A ring of 22 squares around 1/4 of a flux quantum

· A B C D ·
· E ○ F G H
I J ○ ○ K L
M N O P Q ·
R S T U V ·

A flux f = 1/4 threads the hole ○, and the lettered unit squares are field-free, with Neumann walls. Bound the lowest eigenvalue λ₁ of the continuum magnetic Laplacian.

Bounds, including those on the difference between two levels, are rounded outwards (lower ones down, upper ones up). Gaps and that difference come from the printed bounds.

For an upper bound, let ψ have constant modulus, and let its phase change only across the strips from the hole to the outside: B and E of length 1; CF, IJ, KL, OT and PU of length 2; FGH of length 3. They cross at right angles in F, and add like resistors, to Σ1/length = 29/6, so λ₁ ≤ (π/2)²/(22×29/6) ≤ 0.0233.

From below, split ψ into its means on the squares and a remainder, which costs at least π². That gives 1/λ₁ ≤ 1/a + 1/π², where a is the lowest level of the squares' graph Laplacian, with the phase π/2 on NO and ST. Less 0.0118, that matrix has these Gaussian pivots:

square | neighbours | diagonal | pivot
A | B E | 1.9882 | 1.988
B | A C | 1.9882 | 1.485
C | B D F | 2.9882 | 2.315
D | C G | 1.9882 | 1.556
E | A J | 1.9882 | 1.252
F | C G | 1.9882 | 1.408
G | D F H K | 3.9882 | 2.154
H | G L | 1.9882 | 1.524
I | J M | 1.9882 | 1.988
J | E I N | 2.9882 | 1.643
K | G L Q | 2.9882 | 2.372
L | H K | 1.9882 | 0.606
M | I N R | 2.9882 | 2.328
N | J M O S | 3.9882 | 2.625
O | N P T | 2.9882 | 2.607
P | O Q U | 2.9882 | 2.605
Q | K P V | 2.9882 | 1.670
R | M S | 1.9882 | 1.414
S | N R T | 2.9882 | 1.427
T | O S U | 2.9882 | 1.415
U | P T V | 2.9882 | 1.356
V | Q U | 1.9882 | 0.0015

All 22 are positive, so a > 0.0118 and λ₁ ≥ 0.0117. On Crouzeix–Raviart triangles of diameter h:

h | edges | Liu's bound | linear Ritz | gap/Ritz | time
1 | 147 | 0.0129 | 0.0164 | 21% | 10 ms
1/2 | 558 | 0.0138 | 0.0152 | 9.2% | 30 ms
1/4 | 2172 | 0.01418 | 0.01472 | 3.7% | 60 ms
1/8 | 8568 | 0.01433 | 0.01455 | 1.5% | 0.3 s

Given Liu's bound on a higher level, Lehmann–Goerisch with quartic elements encloses two.

f | graph bound | given | λ₁ | λ₂ | strips' bound
1/16 | 0.000755 | λ₃ ≥ 0.329 | 0.0009192 to 0.0009193 | 0.1758 to 0.1759 | 3π²/20416 ≤ 0.00146
1/8 | 0.00300 | λ₃ ≥ 0.344 | 0.003665 to 0.003666 | 0.1639 to 0.1640 | 3π²/5104 ≤ 0.00581
1/4 | 0.0117 | λ₃ ≥ 0.392 | 0.01443 to 0.01445 | 0.1307 to 0.1308 | 3π²/1276 ≤ 0.0233
3/8 | 0.0254 | λ₃ ≥ 0.451 | 0.03114 to 0.03115 | 0.09735 to 0.09737 | 27π²/5104 ≤ 0.0523
7/16 | 0.0324 | λ₃ ≥ 0.481 | 0.03998 to 0.04000 | 0.08409 to 0.08410 | 147π²/20416 ≤ 0.0711
1/2 | 0.0360 | λ₃ ≥ 0.505 | 0.04456 to 0.04457 | 0.07803 to 0.07804 | 3π²/319 ≤ 0.0929

At f = 1/2 they avoid crossing by 0.0334 to 0.0335, and the lower quartic state has these probabilities, in percent and uncertified:

  · 0.3 0.1 1.3 2.3   ·
  · 1.6   ○ 2.1 3.2 4.0
4.9 4.2   ○   ○ 4.7 4.6
6.0 6.1 6.7 6.8 6.3   ·
6.7 6.8 7.1 7.2 7.0   ·